Raising a lower bound with T1 and T2 operators, a few at a time: 5 electrons in 5 orbitals of HOO···Cl···BeH with Cl 1.91 Å from O2 and 2.67 Å from Be

The reacting complex HOO···Cl···BeH, with Cl 1.91 Å from O2 and 2.67 Å from Be, in a straight line. Bond lengths in Å: O2–O3 1.42. We keep 5 electrons in 5 atom-centred combinations of ROHF/6-31G orbitals of the doublet, and freeze the other 34. They are 1 = sp(O2→O3), 2 = sp(O3→O2), 3 = p(Cl), 4 = p(O2), 5 = sp(Be).

Let a_p and b_p remove an up and a down electron from orbital p, and E_pq = a_p†a_q + b_p†b_q. Then H = Σ h_pq E_pq + ½ Σ (pq|rs) (E_pq E_rs − δ_qr E_ps) is defined by these rounded integrals, with h_pq = h_qp and (pq|rs) = (qp|rs) = (rs|pq). Any others are set to zero. That can drop small repulsion integrals, apart from their mean field, which we add to h. With that and the rounding, this H is only a model of the active space. Energies are in millihartree.
h11 = −2475, h22 = −2011, h33 = −1636, h44 = −2309, h55 = −940, h12 = −373, h13 = 24, h14 = −57, h15 = 25, h23 = 25, h24 = −11, h25 = 22, h34 = 136, h35 = −111, h45 = 15
(11|11) = 937, (11|22) = 477, (11|33) = 283, (11|44) = 772, (11|55) = 141, (22|22) = 925, (22|33) = 216, (22|44) = 392, (22|55) = 125, (33|33) = 568, (33|44) = 310, (33|55) = 271, (44|44) = 818, (44|55) = 146, (55|55) = 447
(12|12) = 11, (14|14) = 56, (24|24) = 2, (34|34) = 4, (35|35) = 5, (45|45) = 2
(11|12) = 3, (11|13) = −5, (11|14) = 7, (11|15) = −4, (11|24) = 4, (11|25) = −3, (11|34) = 19, (11|35) = −4, (11|45) = −13, (22|12) = 6, (22|13) = −6, (22|14) = 3, (22|15) = −5, (22|23) = 5, (22|24) = 4, (22|34) = 5, (33|14) = 10, (33|24) = 5, (33|34) = −10, (33|35) = −12, (33|45) = 3, (44|12) = −7, (44|13) = −5, (44|14) = 8, (44|24) = 5, (44|25) = −2, (44|34) = 17, (44|35) = −5, (44|45) = −15, (55|14) = 3, (55|34) = −4, (55|35) = 5
(12|14) = 2, (13|14) = 2, (14|15) = −2, (14|34) = −2, (14|45) = −3

E₀ is the lowest energy of this finite-basis H for 5 electrons with total spin 1/2. ⟨H⟩ is linear in the moments γ_pq = ⟨E_pq⟩ and Γ(pq|rs) = ⟨E_pq E_rs⟩ − δ_qr γ_ps, the spin-free one- and two-electron reduced density matrices (RDMs). As H is real, we can take the state to be real, with γ_pq = γ_qp and Γ(pq|rs) = Γ(rs|pq) = Γ(qp|sr). Minimizing ⟨H⟩ over all values of the moments that meet a chosen set of necessary conditions is a semidefinite program, and gives a lower bound (the variational 2-RDM method, or bootstrap).

Our operators are the excitations E_pq, the triplet excitations M_pq = √6 b_p†a_q, the singlet pairs S_pq = b_q a_p + b_p a_q, the triplet pairs T_pq = √6 a_q a_p, the hole pairs S† and T†, and c_p = √2 a_p and c†. The square roots only clear fractions. Averaging a state over all directions of its spin leaves γ and Γ unchanged, so we always do so, for trial states too. Then γ and Γ determine the averages of our operators' products, through ⟨a_p†a_q⟩ = γ_pq/2, ⟨a_p†b_r†b_s a_q⟩ = [2Γ(pq|rs) + Γ(ps|rq)]/6 and ⟨a_p†a_r†a_s a_q⟩ = [Γ(pq|rs) − Γ(ps|rq)]/6, and the same with a and b exchanged.

The N-representability conditions that we impose are:
- Sum rules, two for the number of electrons and one for the total spin: Σ γ_pp = 5, Σ_r Γ(pq|rr) = 4γ_pq and Σ Γ(pq|qp) = −4.
- The square O†O has ⟨O†O⟩ ≥ 0 for every real combination O of the operators in a chosen basis, so that their moment matrix ⟨A†B⟩ is positive semidefinite. It has a block for each type of operator, and the constant 1 counts as type E. Complete blocks give the P (S, T), Q (S†, T†) and G (E, M) conditions.

For a cubic operator O, the three-body terms cancel in the anticommutator {O†, O} = O†O + OO†, which we take as its square. So ⟨{O†, O}⟩ ≥ 0 is one more condition on the same moments (Erdahl). Cubic operators in the basis get blocks of their own, with entries ⟨{A†, B}⟩. The blocks Ec and Ma hold the products E_pq c_r (spin 1/2) and M_pq a_r (spin 3/2), and if complete they give the T2 condition. Sc and Ta hold S_pq c_r (spin 1/2) and T_pq a_r (spin 3/2), and give T1. Not all are independent, as S_pq c_r + S_qr c_p + S_rp c_q = 0. As in the T2′ condition, block Ec can also take linear operators L′ and L″, through ⟨(O + L′)†(O + L′) + (O + L″)(O + L″)†⟩ ≥ 0. We still write this as ⟨{O†, O}⟩, counting L′ and L″ among O's terms and marking them, as in c1′ and c1″.

This H is small enough to diagonalize, so we do that first. To make a trial state, we take the main kets of the exact lowest state, and optimize and round their amplitudes. This trial state, which we don't normalize, gives an upper bound. In its kets, pq creates the singlet pair a_p†b_q† + a_q†b_p†, pp creates a_p†b_p†, and a lone p creates a_p†.
ψ = 200|12 33 4⟩ + 145|22 33 4⟩ + 140|11 33 4⟩ + 106|12 35 4⟩ + 98|12 44 5⟩ + 96|12 44 3⟩ − 94|12 34 5⟩ + 89|22 44 3⟩ + 85|22 44 5⟩ + 77|11 35 4⟩ + 74|22 35 4⟩ − 71|11 34 5⟩ + 64|11 44 5⟩ − 64|22 34 5⟩ + 58|11 44 3⟩ + 58|12 33 5⟩ + 56|11 33 5⟩ + 46|12 55 4⟩ + 35|11 55 4⟩ + 33|22 33 5⟩ + 31|22 55 4⟩ − 18|11 33 2⟩ + 16|14 33 2⟩ − 14|11 55 3⟩ + 14|22 33 1⟩ − 13|12 55 3⟩ − 10|11 35 2⟩ − 10|22 34 1⟩ + 9|11 34 2⟩ + 9|14 35 2⟩ + 7|22 35 1⟩ − 7|22 55 3⟩ − 6|14 23 5⟩ + 5|11 45 2⟩ − 5|22 45 1⟩ − 4|11 22 3⟩ − 4|11 22 5⟩ + 4|14 55 2⟩ + 4|22 44 1⟩ − 4|25 44 3⟩ − 4|34 55 1⟩ − 4|34 55 2⟩ + 3|13 44 2⟩ − 3|25 33 4⟩ + 3|33 44 2⟩ + 3|44 55 1⟩ + 3|44 55 2⟩ + 2|11 23 5⟩ − 2|11 44 2⟩ − 2|11 55 2⟩ − 2|14 55 3⟩ − 2|15 44 3⟩ − 2|24 55 3⟩ + 2|33 44 1⟩ − 2|33 44 5⟩ + 2|33 45 1⟩
Its energy is U ≈ −7105.460. The orbitals hold 1.00, 1.01, 1.24, 1.13 and 0.62 electrons. By the gap we mean U minus the lower bound, and by a gain or loss a rise or fall of the lower bound. We also use E₀ to judge our progress and decide when to stop.

We start with every linear and quadratic operator in the basis. The bound is then −7113.09.

At each step we look for single operators or small groups that would rule out the current minimizer, and shortlist them, mainly by cheap estimates that use ψ. We try each candidate by solving again, and keep the one that raises the bound most per operator. Those that we show or work through are picked afterwards: the winner, and a sample that favours large gains and violations. Choices are made before rounding, and ties or very near ties are broken arbitrarily. Gains, losses and computed bounds follow from the rounded gaps, so a very small gain or loss shows as zero. Moments, matrix entries, weights and other diagnostics are each rounded from unrounded values, so they can disagree in the last digits, or show as zero when small. Numbers are computed in floating point unless they are called proved. Proved bounds are rounded outwards, and the windows between them come from the printed numbers. By the minimizer we mean the optimal moments, taken near their analytic centre if they aren't unique.

The dual solution is a certificate: it writes ⟨H⟩ as the bound plus nonnegative terms, such as weighted squares. A term's slack is its value in ψ, so the slacks add up to the gap and show where the bound, or ψ, falls short. In a tight certificate, an operator's square can therefore have a large weight only if the operator nearly annihilates ψ. A certificate's split into squares isn't unique, so squares that we quote in different places can come from different splits.

Step 1. The gap is 7.63. We try 21 candidates.
Slack in each block or other part of the certificate, leaving out any that rounds to zero: E 3.5, M 2.4, S 0.8, S† 0.5, T† 0.4.
Terms with most slack, taking at most one from each block: the square of E33 + 0.9 E55 + 0.79 E14 − 1.2 + … with weight 38 has 1.4; the square of M35 − 0.93 M33 + 0.75 M43 − 0.69 M45 + … with weight 19 has 1.0; the square of T12† + 0.12 T34† − 0.04 T13† − 0.03 T45† + … with weight 73 has 0.44.
The off-diagonal moments that lower the minimizer's energy most, relative to ψ, are γ34 = −0.550 (−0.542 in ψ; coefficient 272 in ⟨H⟩, counting every term with this moment), Γ(14|41) = −0.65 (−0.61 in ψ; coefficient 56 in ⟨H⟩), γ25 = −0.049 (−0.035 in ψ; coefficient 44 in ⟨H⟩) and Γ(14|14) = −0.013 (−0.005 in ψ; coefficient 56 in ⟨H⟩).
As a check, we then solve for each operator not yet in block Ta, with these gains: T12a3 → 0.00; T12a4 → 0.00; T12a5 → 0.00; T13a4 → 0.00; T13a5 → 0.00; T14a5 → 0.00; T23a4 → 0.00; T23a5 → 0.00; T24a5 → 0.00; T34a5 → 0.62.
The best of these is also the best of our candidates. We keep T34a5, which takes three electrons from p(Cl), p(O2) and sp(Be).

Step 2. The gap is 7.01. We try 22 candidates, and show 10.
(a) The minimizer has Γ(14|41) = −0.66 (−0.61 in ψ; coefficient 56 in ⟨H⟩) and Γ(12|21) = 0.635 (0.629 in ψ; coefficient 11 in ⟨H⟩). For A = M11a2, B = M21a4 and C = M42a4,
⟨{A†, A}⟩ = 3γ11 − 3Γ(11|11) − Γ(11|22) − 2Γ(12|21) = 0.008
⟨{A†, B}⟩ = −3Γ(12|42) = 0.048, ⟨{B†, B}⟩ = 3γ22 − 2Γ(11|22) + Γ(11|44) − Γ(12|21) − Γ(14|41) − 2Γ(22|44) − Γ(24|42) = 0.95
⟨{A†, C}⟩ = Γ(11|44) + 2Γ(14|41) = −0.222, ⟨{B†, C}⟩ = −3Γ(12|42) = 0.05, ⟨{C†, C}⟩ = 3γ44 − Γ(22|44) − 2Γ(24|42) − 3Γ(44|44) = 2.17
So O = A − 0.1B + 0.1C has ⟨{O†, O}⟩ = −0.016, against 0.015 in ψ.
Adding M11a2, M21a4 and M42a4 gains 0.50, though none of them helps alone.
(b) The minimizer has Γ(14|41) = −0.66 (−0.61 in ψ; coefficient 56 in ⟨H⟩). For A = S24c1 and B = S12c4,
⟨{A†, A}⟩ = 4 − 2γ11 − 2γ22 − 2γ44 + Γ(11|22) + Γ(11|44) + 2Γ(22|44) + 2Γ(24|42) = 0.871
⟨{A†, B}⟩ = −2 + γ11 + γ22 + γ44 − Γ(11|22) − Γ(12|21) + Γ(14|41) − Γ(22|44) − Γ(24|42) = −1.507, ⟨{B†, B}⟩ = 4 − 2γ11 − 2γ22 − 2γ44 + 2Γ(11|22) + Γ(11|44) + 2Γ(12|21) + Γ(22|44) = 2.564
So O = A + 0.6B has ⟨{O†, O}⟩ = −0.014, against 0.0093 in ψ.
Adding S12c4 and S24c1 gains 0.27, though neither helps alone.
Gains from other candidates: E41c2 and E42c1 → 0.08; E41c2, E42c1 and c1′ → 0.15; M21a2 and M41a4 → 0.10; S12c4 and S14c2 → 0.27; S14c2 and S24c1 → 0.27; S35c4, S44c3 and S55c3 → 0.69; T12a5 → 0.06; T24a5 → 0.04.
We keep S35c4, S44c3 and S55c3.

In tables, O combines the new operators, and perhaps some already in the basis, so that its square has a negative average at the minimizer.

Step 3. The gap is 6.32. We try 51 candidates, and show 9.
The minimizer has Γ(14|41) = −0.66 (−0.61 in ψ; coefficient 56 in ⟨H⟩) and Γ(12|21) = 0.635 (0.629 in ψ; coefficient 11 in ⟨H⟩). For A = M11a2 and B = M42a4,
⟨{A†, A}⟩ = 3γ11 − 3Γ(11|11) − Γ(11|22) − 2Γ(12|21) = 0.008
⟨{A†, B}⟩ = Γ(11|44) + 2Γ(14|41) = −0.23, ⟨{B†, B}⟩ = 3γ44 − Γ(22|44) − 2Γ(24|42) − 3Γ(44|44) = 2.16
So O = A + 0.1B has ⟨{O†, O}⟩ = −0.016, against 0.014 in ψ.
Adding M11a2 and M42a4 gains 0.39, though neither helps alone.
Other candidates:
add | O | ⟨{O†, O}⟩ | in ψ | gain
E41c2, E42c1, E44c1 | E41c2 − 0.7 E42c1 − 0.04 E44c1 | −0.029 | 0.027 | 0.14
M11a2, M12a4, M42a4 | M11a2 + 0.1 M42a4 + 0.05 M12a4 | −0.019 | 0.013 | 0.59
S14c2, S24c1 | S14c2 − 0.7 S24c1 | −0.046 | 0.019 | 0.44
S22c4 | S44c3 − S55c3 − 0.8 S35c4 + 0.06 S22c4 | −0.0052 | 0.023 | 0.05
S25c3 | S55c3 − 0.94 S44c3 + 0.76 S35c4 − 0.06 S25c3 | −0.0027 | 0.018 | 0.02
S33c5 | S55c3 − 0.6 S33c5 + 0.3 S35c4 | −0.014 | 0.0094 | 0.17
S55c4 | S55c3 − 0.4 S55c4 + 0.2 S35c4 | −0.013 | 0.011 | 0.16
T12a4 | T12a4 | −0.0017 | 0.0025 | 0.00
We keep S14c2 and S24c1. To see why S14c2 and S24c1 go together, note that S14c2|12 33 4⟩ = S24c1|12 33 4⟩ and S14c2|14 33 2⟩ = −2 S24c1|12 33 4⟩. In ψ, |12 33 4⟩ and |14 33 2⟩ have amplitudes 200 and 16, so they cancel in S14c2 − 0.84 S24c1. Its square averages to 0.0091 in ψ, against 0.52 for S14c2 alone. The new certificate has S24c1 in the square of S14c2 − 0.7 S24c1 − 0.06 S55c3 + 0.05 S44c3 + …, with weight 14, and its cross terms with S24c1 supply 19 of the coefficient 56 of Γ(14|41) in ⟨H⟩.

Step 4. The gap is 5.88. We try 52 candidates, and show 11.
(a) The minimizer has Γ(14|41) = −0.65 (−0.61 in ψ; coefficient 56 in ⟨H⟩). For A = S14c2, B = S24c1 and C = S25c4,
⟨{A†, A}⟩ = 4 − 2γ11 − 2γ22 − 2γ44 + Γ(11|22) + 2Γ(11|44) + 2Γ(14|41) + Γ(22|44) = 0.43270
⟨{A†, B}⟩ = −2 + γ11 + γ22 + γ44 − Γ(11|44) + Γ(12|21) − Γ(14|41) − Γ(22|44) − Γ(24|42) = 0.61818, ⟨{B†, B}⟩ = 4 − 2γ11 − 2γ22 − 2γ44 + Γ(11|22) + Γ(11|44) + 2Γ(22|44) + 2Γ(24|42) = 0.8832
⟨{A†, C}⟩ = γ15 − Γ(12|25) − Γ(14|45) − Γ(15|22) − Γ(15|44) = 0.053, ⟨{B†, C}⟩ = γ15 − Γ(12|25) + Γ(14|45) − Γ(15|22) = 0.038, ⟨{C†, C}⟩ = 4 − 2γ22 − 2γ44 − 2γ55 + Γ(22|44) + 2Γ(22|55) + 2Γ(25|52) + Γ(44|55) = 0.95
So O = A − 0.7B − 0.03C has ⟨{O†, O}⟩ = −0.00071, against 0.018 in ψ.
Adding S25c4 gains 0.04.
(b) The minimizer has Γ(33|33) = 0.666 (0.688 in ψ) and Γ(35|55) = 0.112 (0.117 in ψ; coefficient 10 in ⟨H⟩). For A = S55c3, B = S33c5 and C = S35c4,
⟨{A†, A}⟩ = 8 − 4γ33 − 8γ55 + 4Γ(33|55) + 4Γ(55|55) = 0.377
⟨{A†, B}⟩ = 4γ35 − 4Γ(33|35) − 4Γ(35|55) = 0.322, ⟨{B†, B}⟩ = 8 − 8γ33 − 4γ55 + 4Γ(33|33) + 4Γ(33|55) = 0.418
⟨{A†, C}⟩ = 2γ45 + 2Γ(34|53) − 2Γ(45|55) = −0.595, ⟨{B†, C}⟩ = 2γ34 − 2Γ(33|34) + 2Γ(35|54) = −0.186, ⟨{C†, C}⟩ = 4 − 2γ33 − 2γ44 − 2γ55 + Γ(33|44) + 2Γ(33|55) + 2Γ(35|53) + Γ(44|55) = 1.50
So O = A − 0.6B + 0.3C has ⟨{O†, O}⟩ = −0.014, against 0.0094 in ψ.
Adding S33c5 gains 0.18.
(c) The minimizer has Γ(24|42) = −0.47 (−0.52 in ψ; coefficient 2 in ⟨H⟩) and γ44 = 1.136 (1.129 in ψ). For A = T12a4,
⟨{A†, A}⟩ = 6 − 3γ11 − 3γ22 − 3γ44 + Γ(11|22) + Γ(11|44) − Γ(12|21) − Γ(14|41) + Γ(22|44) − Γ(24|42) = −0.012
So O = A has ⟨{O†, O}⟩ = −0.012, against 0.0025 in ψ.
Adding T12a4 gains 0.36.
Gains from other candidates: M11a2 and M41a2 → 0.11; M11a4 and M22a4 → 0.24; S11c5 → 0.02; S22c3 → 0.06; S22c4 → 0.12; S25c1 → 0.04; S44c5 → 0.03; T12a4, T12a5 and T23a4 → 0.92.
We keep T12a4, which takes three electrons from sp(O2→O3), sp(O3→O2) and p(O2).

Step 5. The gap is 5.52. We try 51 candidates, and show 12.
Terms with most slack: the square of E33 + 0.63 E55 − 0.55 E22 − 1.21 + … with weight 134 has 0.9; the square of T12† + 0.12 T34† − 0.05 T35† + 0.04 T25† + … with weight 65 has 0.5; the square of S14c2 + 0.71 S44c3 − 0.71 S55c3 − 0.68 S24c1 + … with weight 16 has 0.5.
(a) The minimizer has Γ(14|41) = −0.637 (−0.608 in ψ; coefficient 56 in ⟨H⟩). For A = S14c2, B = S24c1 and C = S23c4,
⟨{A†, A}⟩ = 4 − 2γ11 − 2γ22 − 2γ44 + Γ(11|22) + 2Γ(11|44) + 2Γ(14|41) + Γ(22|44) = 0.4562
⟨{A†, B}⟩ = −2 + γ11 + γ22 + γ44 − Γ(11|44) + Γ(12|21) − Γ(14|41) − Γ(22|44) − Γ(24|42) = 0.6214, ⟨{B†, B}⟩ = 4 − 2γ11 − 2γ22 − 2γ44 + Γ(11|22) + Γ(11|44) + 2Γ(22|44) + 2Γ(24|42) = 0.846
⟨{A†, C}⟩ = γ13 − Γ(12|23) − Γ(13|22) − Γ(13|44) − Γ(14|43) = 0.040, ⟨{B†, C}⟩ = γ13 − Γ(12|23) − Γ(13|22) + Γ(14|43) = −0.042, ⟨{C†, C}⟩ = 4 − 2γ22 − 2γ33 − 2γ44 + 2Γ(22|33) + Γ(22|44) + 2Γ(23|32) + Γ(33|44) = 0.86
So O = A − 0.73B − 0.1C has ⟨{O†, O}⟩ = −0.0057, against 0.017 in ψ.
Adding S23c4 gains 0.25.
(b) The minimizer has Γ(24|42) = −0.490 (−0.517 in ψ; coefficient 2 in ⟨H⟩) and γ22 = 1.015 (1.008 in ψ). For A = T12a4 and B = T13a4,
⟨{A†, A}⟩ = 6 − 3γ11 − 3γ22 − 3γ44 + Γ(11|22) + Γ(11|44) − Γ(12|21) − Γ(14|41) + Γ(22|44) − Γ(24|42) = 0
⟨{A†, B}⟩ = −3γ23 + Γ(11|23) − Γ(12|31) + Γ(23|44) − Γ(24|43) = −0.078, ⟨{B†, B}⟩ = 6 − 3γ11 − 3γ33 − 3γ44 + Γ(11|33) + Γ(11|44) − Γ(13|31) − Γ(14|41) + Γ(33|44) − Γ(34|43) = 0.91
So O = A + 0.1B has ⟨{O†, O}⟩ = −0.0065, against 0.0026 in ψ.
Adding T13a4 gains 0.39.
(c) The minimizer has Γ(34|55) = −0.377 (−0.389 in ψ; coefficient −8 in ⟨H⟩) and γ34 = −0.547 (−0.542 in ψ; coefficient 272 in ⟨H⟩). For A = S55c3, B = S55c4 and C = S44c3,
⟨{A†, A}⟩ = 8 − 4γ33 − 8γ55 + 4Γ(33|55) + 4Γ(55|55) = 0.383
⟨{A†, B}⟩ = −4γ34 + 4Γ(34|55) = 0.680, ⟨{B†, B}⟩ = 8 − 4γ44 − 8γ55 + 4Γ(44|55) + 4Γ(55|55) = 1.308
⟨{A†, C}⟩ = 4Γ(45|45) = −0.090, ⟨{B†, C}⟩ = −4Γ(35|45) = 0.072, ⟨{C†, C}⟩ = 8 − 4γ33 − 8γ44 + 4Γ(33|44) + 4Γ(44|44) = 0.38
So O = A − 0.5B + 0.3C has ⟨{O†, O}⟩ = −0.011, against 0.012 in ψ.
Adding S55c4 gains 0.07.
Gains from other candidates: S11c2 → 0.13; S13c4 → 0.15; S33c4 → 0.01; S45c1 → 0.02; S45c2 → 0.01; T12a5 → 0.24; T12a5, T14a5 and T23a4 → 0.69; T12a5 and T23a4 → 0.56; T23a5 → 0.03.
We keep T13a4, which takes three electrons from sp(O2→O3), p(Cl) and p(O2). Note that T12a4|22 34 1⟩ = T13a4|12 33 4⟩. These kets have amplitudes −10 and 200 in ψ, so they cancel in T12a4 + 0.05 T13a4. Its square averages to 0.00030 in ψ, against 0.0025 for T12a4 alone. The new certificate has T13a4 in the square of T12a4 + 0.34 T34a5 + 0.07 T13a4, with weight 67, and its cross terms with T13a4 supply −2.9 of the coefficient −6 of Γ(14|45) in ⟨H⟩.

Step 6. The gap is 5.13. We try 51 candidates, and show 6.
Slack by part: E 2.3, M 0.5, S 0.5, S† 0.5, T† 0.4, Sc 0.8, Ta 0.1.
Off the diagonal, the energy is lowered most by γ34 = −0.548 (−0.542 in ψ; coefficient 272 in ⟨H⟩), Γ(14|41) = −0.635 (−0.608 in ψ; coefficient 56 in ⟨H⟩) and γ14 = 0.042 (0.031 in ψ; coefficient −114 in ⟨H⟩).
Gains from some candidates: S11c2 → 0.15; S22c4 → 0.14; S23c4 → 0.23; S24c3 → 0.07; S44c2 → 0.19; T12a5 → 0.17.
A larger group can help where its members can't. So when progress is slow, we may also add many of a block's operators at once, and repeatedly drop those that the certificate needs least. Of the groups along the way that are small enough for one step (never over 14) and keep over 15% of the gain that the pruning starts with, we take the one that gains most per operator. Blocks that are hardly violated or lack fewer than four operators are left out. A dash means that the operators added gain too little to be worth pruning, or that pruning left no such group. In block Ec the pruning starts from only 64 of the missing operators.
block | lowest eigenvalue if complete | missing operators | gain from all | group left by pruning | its gain | per operator
Ec | −0.049 | 135 | 4.64 | – | – | –
Ma | −0.047 | 50 | 1.66 | M11a2, M11a3, M11a5, M21a2, M21a5, M33a4, M33a5, M41a2, M41a3, M42a4, M43a5, M44a5, M53a5, M54a5 | 0.35 | 0.025
Sc | −0.062 | 45 | 3.39 | S11c2, S11c5, S13c2, S15c2, S22c1, S23c1, S25c1, S33c1, S33c5, S34c1, S34c2, S35c1, S44c1, S55c1 | 1.39 | 0.10
Ta | −0.013 | 7 | 0.50 | – | – | –
We keep S23c4, which takes three electrons from sp(O3→O2), p(Cl) and p(O2).

Step 7. The gap is 4.90. We try 51 candidates, and show 9.
(a) The minimizer has Γ(13|24) = −0.031 (−0.008 in ψ; coefficient 0 in ⟨H⟩) and γ44 = 1.135 (1.129 in ψ). For A = T34a5 and B = T12a5,
⟨{A†, A}⟩ = 6 − 3γ33 − 3γ44 − 3γ55 + Γ(33|44) + Γ(33|55) − Γ(34|43) − Γ(35|53) + Γ(44|55) − Γ(45|54) = 0.0003
⟨{A†, B}⟩ = Γ(13|24) − Γ(14|23) = −0.0101, ⟨{B†, B}⟩ = 6 − 3γ11 − 3γ22 − 3γ55 + Γ(11|22) + Γ(11|55) − Γ(12|21) − Γ(15|51) + Γ(22|55) − Γ(25|52) = 0.014
So O = A + 0.5B has ⟨{O†, O}⟩ = −0.0063, against 0.0013 in ψ.
Adding T12a5 gains 0.26.
(b) The minimizer has Γ(14|41) = −0.635 (−0.608 in ψ; coefficient 56 in ⟨H⟩) and γ22 = 1.015 (1.008 in ψ). For A = S14c2, B = S24c1, C = S23c4 and D = S22c4,
⟨{A†, A}⟩ = 4 − 2γ11 − 2γ22 − 2γ44 + Γ(11|22) + 2Γ(11|44) + 2Γ(14|41) + Γ(22|44) = 0.4605
⟨{A†, B}⟩ = −2 + γ11 + γ22 + γ44 − Γ(11|44) + Γ(12|21) − Γ(14|41) − Γ(22|44) − Γ(24|42) = 0.62031, ⟨{B†, B}⟩ = 4 − 2γ11 − 2γ22 − 2γ44 + Γ(11|22) + Γ(11|44) + 2Γ(22|44) + 2Γ(24|42) = 0.8409
⟨{A†, C}⟩ = γ13 − Γ(12|23) − Γ(13|22) − Γ(13|44) − Γ(14|43) = 0.023, ⟨{B†, C}⟩ = γ13 − Γ(12|23) − Γ(13|22) + Γ(14|43) = −0.037, ⟨{C†, C}⟩ = 4 − 2γ22 − 2γ33 − 2γ44 + 2Γ(22|33) + Γ(22|44) + 2Γ(23|32) + Γ(33|44) = 0.86
⟨{A†, D}⟩ = 2γ12 − 2Γ(12|22) − 2Γ(12|44) − 2Γ(14|42) = −0.163, ⟨{B†, D}⟩ = 2γ12 − 2Γ(12|22) + 2Γ(14|42) = −0.150, ⟨{C†, D}⟩ = −4γ23 + 4Γ(22|23) + 2Γ(23|44) = −0.03, ⟨{D†, D}⟩ = 8 − 8γ22 − 4γ44 + 4Γ(22|22) + 4Γ(22|44) = 1.57
So O = A − 0.73B − 0.06C + 0.03D has ⟨{O†, O}⟩ = −0.0016, against 0.013 in ψ.
Adding S22c4 gains 0.13.
(c) The minimizer has γ44 = 1.135 (1.129 in ψ) and Γ(44|55) = 0.663 (0.673 in ψ). For A = T34a5 and B = T12a3,
⟨{A†, A}⟩ = 6 − 3γ33 − 3γ44 − 3γ55 + Γ(33|44) + Γ(33|55) − Γ(34|43) − Γ(35|53) + Γ(44|55) − Γ(45|54) = 0.0003
⟨{A†, B}⟩ = Γ(14|25) − Γ(15|24) = −0.0095, ⟨{B†, B}⟩ = 6 − 3γ11 − 3γ22 − 3γ33 + Γ(11|22) + Γ(11|33) − Γ(12|21) − Γ(13|31) + Γ(22|33) − Γ(23|32) = 0.019
So O = A + 0.4B has ⟨{O†, O}⟩ = −0.0043, against 0.0021 in ψ.
Adding T12a3 gains 0.03.
Gains from other candidates: S11c2 → 0.14; S24c5 → 0.05; S25c1 → 0.02; S34c1 → 0.04; S44c1 → 0.10; S55c4 → 0.05.
We keep T12a5, which takes three electrons from sp(O2→O3), sp(O3→O2) and sp(Be).

Step 8. The gap is 4.64. We try 69 candidates, and show 9.
add | O | ⟨{O†, O}⟩ | in ψ | gain
M21a2, M31a2, M51a2 | M31a2 + 0.5 M51a2 − 0.4 M21a2 | −0.0035 | 0.010 | 0.00
S22c4 | S44c3 − S55c3 − 0.8 S35c4 + 0.1 S14c2 + 0.06 S22c4 − 0.05 S23c4 | −0.0046 | 0.025 | 0.12
S12c3 | S14c2 − 0.74 S24c1 − 0.05 S23c4 − 0.03 S12c3 | −0.0017 | 0.012 | 0.12
S22c3, S22c4 | S14c2 − 0.7 S24c1 − 0.06 S22c3 − 0.05 S23c4 + 0.03 S22c4 | −0.0060 | 0.010 | 0.19
S23c1 | S14c2 − 0.74 S24c1 − 0.06 S23c4 + 0.05 S23c1 | −0.0015 | 0.012 | 0.09
S24c3 | S44c3 − S55c3 − 0.8 S14c2 − 0.8 S35c4 + 0.62 S24c1 + 0.06 S24c3 | −0.0036 | 0.029 | 0.01
S33c5 | S55c3 − 0.6 S33c5 + 0.3 S35c4 | −0.012 | 0.0094 | 0.10
T12a3 | T12a3 + 0.9 T34a5 + 0.7 T12a5 − 0.1 T13a4 | −0.014 | 0.011 | 0.02
T23a4 | T34a5 + 0.3 T12a5 + 0.04 T23a4 | −0.0013 | 0.0020 | 0.07
We keep S22c4, which takes three electrons from sp(O3→O2) and p(O2). The new certificate has S22c4 in the square of S14c2 − 0.71 S24c1 + 0.67 S44c3 + 0.04 S22c4 + …, with weight 28, and its cross terms with S22c4 supply −4.4 of the coefficient −14 of Γ(12|44) in ⟨H⟩.

Step 9. The gap is 4.52. We try 64 candidates, and show 7.
add | O | ⟨{O†, O}⟩ | in ψ | gain
S11c2 | S11c2 + S14c2 − 0.8 S24c1 + 0.1 S22c4 | −0.018 | 0.013 | 0.06
S14c3 | S44c3 − S55c3 − 0.8 S35c4 − 0.7 S14c2 + 0.56 S24c1 + 0.07 S14c3 | −0.0026 | 0.023 | 0.01
S15c2 | S14c2 − 0.74 S24c1 + 0.05 S15c2 − 0.05 S23c4 + 0.03 S22c4 | −0.0016 | 0.011 | 0.03
S22c3 | S14c2 − 0.7 S24c1 − 0.06 S22c3 − 0.05 S23c4 | −0.0032 | 0.011 | 0.07
S33c5 | S55c3 − 0.6 S33c5 + 0.3 S35c4 | −0.011 | 0.0094 | 0.09
S45c1 | S44c3 − S55c3 − 0.8 S35c4 − 0.08 S23c4 − 0.08 S45c1 + 0.02 S22c4 | −0.00072 | 0.023 | 0.02
T23a4 | T34a5 + 0.3 T12a5 + 0.04 T23a4 | −0.0012 | 0.0020 | 0.06
We keep S33c5, which takes three electrons from p(Cl) and sp(Be). The new certificate has S33c5 in the square of S14c2 + 0.86 S55c3 − 0.74 S24c1 − 0.57 S33c5 + …, with weight 15, and its cross terms with S33c5 supply −59 of the coefficient −222 of γ35 in ⟨H⟩.

Step 10. The gap is 4.43. We try 52 candidates, and show 8.
(a) The minimizer has Γ(33|33) = 0.670 (0.688 in ψ) and Γ(33|35) = 0.480 (0.488 in ψ; coefficient −24 in ⟨H⟩). For A = S33c5, B = S55c3, C = S44c3 and D = S24c5,
⟨{A†, A}⟩ = 8 − 8γ33 − 4γ55 + 4Γ(33|33) + 4Γ(33|55) = 0.4351
⟨{A†, B}⟩ = 4γ35 − 4Γ(33|35) − 4Γ(35|55) = 0.3173, ⟨{B†, B}⟩ = 8 − 4γ33 − 8γ55 + 4Γ(33|55) + 4Γ(55|55) = 0.3735
⟨{A†, C}⟩ = −4Γ(34|54) = 0.1594, ⟨{B†, C}⟩ = 4Γ(45|45) = −0.0919, ⟨{C†, C}⟩ = 8 − 4γ33 − 8γ44 + 4Γ(33|44) + 4Γ(44|44) = 0.367
⟨{A†, D}⟩ = 4Γ(23|43) = 0.020, ⟨{B†, D}⟩ = −2Γ(23|45) − 2Γ(25|43) = −0.029, ⟨{C†, D}⟩ = 2Γ(24|53) = −0.086, ⟨{D†, D}⟩ = 4 − 2γ22 − 2γ44 − 2γ55 + 2Γ(22|44) + Γ(22|55) + 2Γ(24|42) + Γ(44|55) = 1.12
So O = A − B − 0.7C − 0.1D has ⟨{O†, O}⟩ = −0.0086, against 0.029 in ψ.
Adding S24c5 gains 0.16.
(b) The minimizer has Γ(14|41) = −0.633 (−0.608 in ψ; coefficient 56 in ⟨H⟩) and γ14 = 0.038 (0.031 in ψ; coefficient −114 in ⟨H⟩). For A = S14c2, B = S11c2 and C = S24c1,
⟨{A†, A}⟩ = 4 − 2γ11 − 2γ22 − 2γ44 + Γ(11|22) + 2Γ(11|44) + 2Γ(14|41) + Γ(22|44) = 0.463
⟨{A†, B}⟩ = −4γ14 + 4Γ(11|14) + 2Γ(14|22) = 0.0517, ⟨{B†, B}⟩ = 8 − 8γ11 − 4γ22 + 4Γ(11|11) + 4Γ(11|22) = 0.017
⟨{A†, C}⟩ = −2 + γ11 + γ22 + γ44 − Γ(11|44) + Γ(12|21) − Γ(14|41) − Γ(22|44) − Γ(24|42) = 0.6206, ⟨{B†, C}⟩ = 2γ14 − 2Γ(11|14) − 2Γ(12|24) − 2Γ(14|22) = 0.0857, ⟨{C†, C}⟩ = 4 − 2γ11 − 2γ22 − 2γ44 + Γ(11|22) + Γ(11|44) + 2Γ(22|44) + 2Γ(24|42) = 0.838
So O = A + 0.9B − 0.8C has ⟨{O†, O}⟩ = −0.010, against 0.015 in ψ.
Adding S11c2 gains 0.05.
Gains from other candidates: S12c5 → 0.02; S25c3 → 0.05; S25c4 → 0.13; S33c1 → 0.06; T23a4 → 0.07; T23a5 → 0.03.
We keep S24c5, which takes three electrons from sp(O3→O2), p(O2) and sp(Be).

Step 11. The gap is 4.27. We try 59 candidates, and show 12.
(a) The minimizer has γ22 = 1.013 (1.008 in ψ) and Γ(13|31) = −0.592 (−0.606 in ψ; coefficient 0 in ⟨H⟩). For A = T12a3, B = T34a5, C = T12a5 and D = T13a4,
⟨{A†, A}⟩ = 6 − 3γ11 − 3γ22 − 3γ33 + Γ(11|22) + Γ(11|33) − Γ(12|21) − Γ(13|31) + Γ(22|33) − Γ(23|32) = 0.015
⟨{A†, B}⟩ = Γ(14|25) − Γ(15|24) = −0.0077, ⟨{B†, B}⟩ = 6 − 3γ33 − 3γ44 − 3γ55 + Γ(33|44) + Γ(33|55) − Γ(34|43) − Γ(35|53) + Γ(44|55) − Γ(45|54) = 0.002
⟨{A†, C}⟩ = −3γ35 + Γ(11|35) − Γ(13|51) + Γ(22|35) − Γ(23|52) = −0.004, ⟨{B†, C}⟩ = Γ(13|24) − Γ(14|23) = −0.006, ⟨{C†, C}⟩ = 6 − 3γ11 − 3γ22 − 3γ55 + Γ(11|22) + Γ(11|55) − Γ(12|21) − Γ(15|51) + Γ(22|55) − Γ(25|52) = 0.015
⟨{A†, D}⟩ = 3γ24 − Γ(11|24) + Γ(12|41) + Γ(23|34) − Γ(24|33) = 0.094, ⟨{B†, D}⟩ = −3γ15 − Γ(13|35) − Γ(14|45) + Γ(15|33) + Γ(15|44) = −0.016, ⟨{C†, D}⟩ = Γ(23|54) − Γ(24|53) = 0.04, ⟨{D†, D}⟩ = 6 − 3γ11 − 3γ33 − 3γ44 + Γ(11|33) + Γ(11|44) − Γ(13|31) − Γ(14|41) + Γ(33|44) − Γ(34|43) = 0.89
So O = A + B + 0.6C − 0.1D has ⟨{O†, O}⟩ = −0.017, against 0.010 in ψ.
Adding T12a3 gains 0.03.
(b) The minimizer has Γ(34|43) = −0.172 (−0.183 in ψ; coefficient 4 in ⟨H⟩) and Γ(44|55) = 0.666 (0.673 in ψ). For A = T34a5, B = T12a5 and C = T23a4,
⟨{A†, A}⟩ = 6 − 3γ33 − 3γ44 − 3γ55 + Γ(33|44) + Γ(33|55) − Γ(34|43) − Γ(35|53) + Γ(44|55) − Γ(45|54) = 0.0020
⟨{A†, B}⟩ = Γ(13|24) − Γ(14|23) = −0.0056, ⟨{B†, B}⟩ = 6 − 3γ11 − 3γ22 − 3γ55 + Γ(11|22) + Γ(11|55) − Γ(12|21) − Γ(15|51) + Γ(22|55) − Γ(25|52) = 0.015
⟨{A†, C}⟩ = −3γ25 − Γ(23|35) − Γ(24|45) + Γ(25|33) + Γ(25|44) = −0.036, ⟨{B†, C}⟩ = −Γ(13|54) + Γ(14|53) = 0.018, ⟨{C†, C}⟩ = 6 − 3γ22 − 3γ33 − 3γ44 + Γ(22|33) + Γ(22|44) − Γ(23|32) − Γ(24|42) + Γ(33|44) − Γ(34|43) = 0.84
So O = A + 0.3B + 0.04C has ⟨{O†, O}⟩ = −0.0011, against 0.0020 in ψ.
Adding T23a4 gains 0.08.
Gains from other candidates: S11c2 → 0.04; S12c5 → 0.02; S15c2, S23c1 and S25c1 → 0.05; S15c3 → 0.03; S34c1 → 0.05; S34c1, S35c1 and S44c2 → 0.19; S44c1 → 0.11; S44c2 → 0.12; S44c5 → 0.09; S45c3 → 0.04.
We keep S44c2, which takes three electrons from sp(O3→O2) and p(O2). The new certificate has S44c2 in the square of S14c2 − 0.74 S24c1 + 0.51 S55c3 − 0.05 S44c2 + …, with weight 30.

Step 12. The gap is 4.15. We try 63 candidates, and show 11.
(a) The minimizer has Γ(34|43) = −0.173 (−0.183 in ψ; coefficient 4 in ⟨H⟩) and γ22 = 1.013 (1.008 in ψ). For A = T34a5, B = T12a3 and C = T12a5,
⟨{A†, A}⟩ = 6 − 3γ33 − 3γ44 − 3γ55 + Γ(33|44) + Γ(33|55) − Γ(34|43) − Γ(35|53) + Γ(44|55) − Γ(45|54) = 0.0021
⟨{A†, B}⟩ = Γ(14|25) − Γ(15|24) = −0.0077, ⟨{B†, B}⟩ = 6 − 3γ11 − 3γ22 − 3γ33 + Γ(11|22) + Γ(11|33) − Γ(12|21) − Γ(13|31) + Γ(22|33) − Γ(23|32) = 0.013
⟨{A†, C}⟩ = Γ(13|24) − Γ(14|23) = −0.006, ⟨{B†, C}⟩ = −3γ35 + Γ(11|35) − Γ(13|51) + Γ(22|35) − Γ(23|52) = −0.005, ⟨{C†, C}⟩ = 6 − 3γ11 − 3γ22 − 3γ55 + Γ(11|22) + Γ(11|55) − Γ(12|21) − Γ(15|51) + Γ(22|55) − Γ(25|52) = 0.017
So O = A + 0.6B + 0.4C has ⟨{O†, O}⟩ = −0.0069, against 0.0055 in ψ.
Adding T12a3 gains 0.02.
(b) The minimizer has Γ(33|33) = 0.671 (0.688 in ψ) and Γ(33|35) = 0.480 (0.488 in ψ; coefficient −24 in ⟨H⟩). For A = S33c5, B = S55c3, C = S44c5 and D = S35c4,
⟨{A†, A}⟩ = 8 − 8γ33 − 4γ55 + 4Γ(33|33) + 4Γ(33|55) = 0.4388
⟨{A†, B}⟩ = 4γ35 − 4Γ(33|35) − 4Γ(35|55) = 0.3146, ⟨{B†, B}⟩ = 8 − 4γ33 − 8γ55 + 4Γ(33|55) + 4Γ(55|55) = 0.3675
⟨{A†, C}⟩ = 4Γ(34|34) = 0.3889, ⟨{B†, C}⟩ = −4Γ(34|54) = 0.1520, ⟨{C†, C}⟩ = 8 − 8γ44 − 4γ55 + 4Γ(44|44) + 4Γ(44|55) = 0.460
⟨{A†, D}⟩ = 2γ34 − 2Γ(33|34) + 2Γ(35|54) = −0.192, ⟨{B†, D}⟩ = 2γ45 + 2Γ(34|53) − 2Γ(45|55) = −0.581, ⟨{C†, D}⟩ = 2γ34 − 2Γ(34|44) − 2Γ(34|55) − 2Γ(35|54) = 0.182, ⟨{D†, D}⟩ = 4 − 2γ33 − 2γ44 − 2γ55 + Γ(33|44) + 2Γ(33|55) + 2Γ(35|53) + Γ(44|55) = 1.47
So O = A − B − 0.4C − 0.2D has ⟨{O†, O}⟩ = −0.0065, against 0.013 in ψ.
Adding S44c5 gains 0.09.
Gains from other candidates: S11c2 → 0.01; S22c1 → 0.01; S23c5 → 0.01; S33c4 → 0.09; S34c5 → 0.03; S35c1 → 0.01; S35c2 and S55c2 → 0.04; T13a5 → 0.02; T23a4 → 0.06.
We keep S44c5, which takes three electrons from p(O2) and sp(Be).

Step 13. The gap is 4.06. We try 67 candidates, and show 9.
Terms with most slack: the square of E22 + 0.52 E12 − 0.5 E21 − 0.58 + … with weight 262 has 0.7; the square of S44c3 + 0.99 S14c2 − 0.71 S24c1 − 0.48 S35c4 + … with weight 24 has 0.7.
add | O | ⟨{O†, O}⟩ | in ψ | gain
S11c4, S15c2, S25c1 | S15c2 − S25c1 − 0.2 S11c4 + 0.2 S22c4 | −0.014 | 0.012 | 0.06
S12c3 | S14c2 − 0.76 S24c1 − 0.06 S44c2 + 0.04 S24c5 − 0.03 S23c4 − 0.02 S12c3 | −0.00057 | 0.0083 | 0.02
S15c2, S25c1 | S15c2 − S25c1 | −0.0087 | 0.012 | 0.06
S15c3 | S55c3 − 0.95 S33c5 + 0.7 S44c3 + 0.1 S15c3 | −0.0031 | 0.022 | 0.05
S22c3 | S14c2 − 0.7 S24c1 − 0.06 S22c3 − 0.06 S44c2 + 0.04 S24c5 | −0.0025 | 0.010 | 0.07
S33c4 | S33c5 − 0.8 S55c3 − 0.4 S33c4 | −0.0041 | 0.010 | 0.06
S35c2, S44c1, S45c1 | S45c1 + 0.95 S44c1 − 0.65 S44c2 + 0.2 S35c2 − 0.15 S14c2 − 0.1 S22c4 | −0.0071 | 0.062 | 0.08
S44c1 | S14c2 − 0.75 S24c1 − 0.09 S44c1 + 0.03 S22c4 + 0.03 S24c5 | −0.00073 | 0.010 | 0.03
T23a4 | T12a4 + 0.03 T13a4 + 0.03 T23a4 | −0.00049 | 0.00053 | 0.05
We keep S22c3, which takes three electrons from sp(O3→O2) and p(Cl).

Step 14. The gap is 3.99. We try 64 candidates, and show 5.
Gains from some candidates: M31a2, M41a2 and M51a2 → 0.01; S11c3 → 0.05; S11c3, S15c2 and S25c1 → 0.18; S15c3 → 0.04; T12a3 and T23a4 → 0.06.
We again add many operators at once and prune them. In block Ec the pruning starts from only 64 of the missing operators.
block | lowest eigenvalue if complete | missing operators | gain from all | group left by pruning | its gain | per operator
Ec | −0.048 | 135 | 3.50 | – | – | –
Ma | −0.042 | 50 | 1.02 | M11a2, M11a3, M12a4, M21a2, M21a3, M21a5, M41a4, M42a4 | 0.17 | 0.021
Sc | −0.060 | 38 | 2.25 | S11c2, S11c5, S13c2, S15c2, S22c1, S23c1, S25c1, S33c1, S33c2, S34c1, S35c1, S35c2, S55c1, S55c2 | 1.04 | 0.074
Ta | −0.0080 | 6 | 0.21 | T14a5, T23a4 | 0.10 | 0.050
We keep S11c2, S11c5, S13c2, S15c2, S22c1, S23c1, S25c1, S33c1, S33c2, S34c1, S35c1, S35c2, S55c1 and S55c2.

At steps 2 and 9 we also tried adding many operators at once and pruning them, but got no better small group. With 30 operators added, the bound is −7108.410 and the gap is 2.950. We stop here to keep the program small.

Gains from completing one block: Ec → 2.462; Ma → 0.561; Sc → 1.206; Ta → 0.113.
Completing every cubic block would leave a gap of 0.466.

To see which of the first 13 choices still matter, we take each out of the final basis in turn:
operators | gain when added | loss if removed now
T34a5 | 0.62 | 0.14
S35c4, S44c3, S55c3 | 0.69 | 0.98
S14c2, S24c1 | 0.44 | 2.08
T12a4 | 0.36 | 0.25
T13a4 | 0.39 | 0.16
S23c4 | 0.23 | 0.05
T12a5 | 0.26 | 0.05
S22c4 | 0.12 | 0.16
S33c5 | 0.09 | 0.15
S24c5 | 0.16 | 0.15
S44c2 | 0.12 | 0.41
S44c5 | 0.09 | 0.06
S22c3 | 0.07 | 0.20

A cheaper search takes the candidate with the highest score per operator at each step, without trying the others. Let −v be the lowest eigenvalue that the candidate's block would have at the minimizer, and s the average in ψ of that eigenvector's square. To offset the factors √6, we divide the violations in blocks Ma and Ta by 1.5 before comparing them. From the same start, each score picks up to 13 operators, and stops sooner if it finds no candidate that fits. These are its picks, and the gap after each:
By the violation v: T34a5 → 7.01; S14c2 and S24c1 → 6.74; S35c4, S44c3 and S55c3 → 5.88; S33c5 → 5.70; S55c4 → 5.65; S11c4 and S22c4 → 5.51; S13c2 and S23c1 → 5.40; S44c2 → 5.24.
By the relative violation v/(v + s): T34a5 → 7.01; T12a5 → 6.95; T12a4 → 6.94; T13a4 → 6.90; S12c4 and S24c1 → 5.98; S11c2 → 5.83; T12a3 → 5.82; T24a5 → 5.81; T23a4 → 5.75; T23a5 → 5.74; T13a5 → 5.68; S22c4 → 5.59.
By their product v²/(v + s): T34a5 → 7.01; S35c4, S44c3 and S55c3 → 6.32; S14c2 and S24c1 → 5.88; T12a4 → 5.52; S11c2 → 5.39; T13a4 → 4.98; S11c4, S22c4 and S44c1 → 4.66; S22c1 → 4.57.
The search above left 4.27 after 13 operators.

The sum-of-squares certificate for the conditions that we chose, rounded to rational numbers and verified in exact arithmetic, proves E₀ ≥ −7108.410. These are some of its main squares:
weight | operator | slack
486 | E22 + 0.43 E33 + 0.4 E55 − 1.75 + … | 0.45
49 | S14c2 − 0.72 S24c1 − 0.29 S33c5 + 0.24 S44c3 + … | 0.23
22 | S44c3 − 0.61 S35c4 − 0.6 S55c3 − 0.35 S15c2 + … | 0.25
11 | S22c1 + 0.59 S55c3 + 0.54 S23c1 − 0.46 S33c5 + … | 0.07
7.5 | S44c2 + 0.81 S35c1 − 0.72 S33c2 + 0.56 S55c1 + … | 0.20
4.6 | S15c2 − 0.96 S25c1 − 0.91 S55c3 + 0.61 S23c1 + … | 0.08
Note that S35c1|11 35 4⟩ = S33c2|12 33 4⟩ and S35c1|11 34 5⟩ = −0.5 S33c2|12 33 4⟩. In ψ, |11 35 4⟩, |11 34 5⟩ and |12 33 4⟩ have amplitudes 77, −71 and 200, so they cancel in S35c1 − 0.56 S33c2. Its square averages to 0.75 in ψ, against 1.7 for S35c1 alone.
Note that S15c2|12 34 5⟩ = S25c1|12 34 5⟩ and S15c2|14 35 2⟩ = S25c1|12 34 5⟩. In ψ, |12 34 5⟩ and |14 35 2⟩ have amplitudes −94 and 9, so they cancel in S15c2 − 0.9 S25c1. Its square averages to 0.013 in ψ, against 0.62 for S15c2 alone.

With the trial state, we have proved −7108.410 ≤ E₀ ≤ −7105.459, a window of 2.951. Our earlier diagonalization gave E₀ ≈ −7105.640, so the lower bound is off by 2.770 and the upper by 0.181.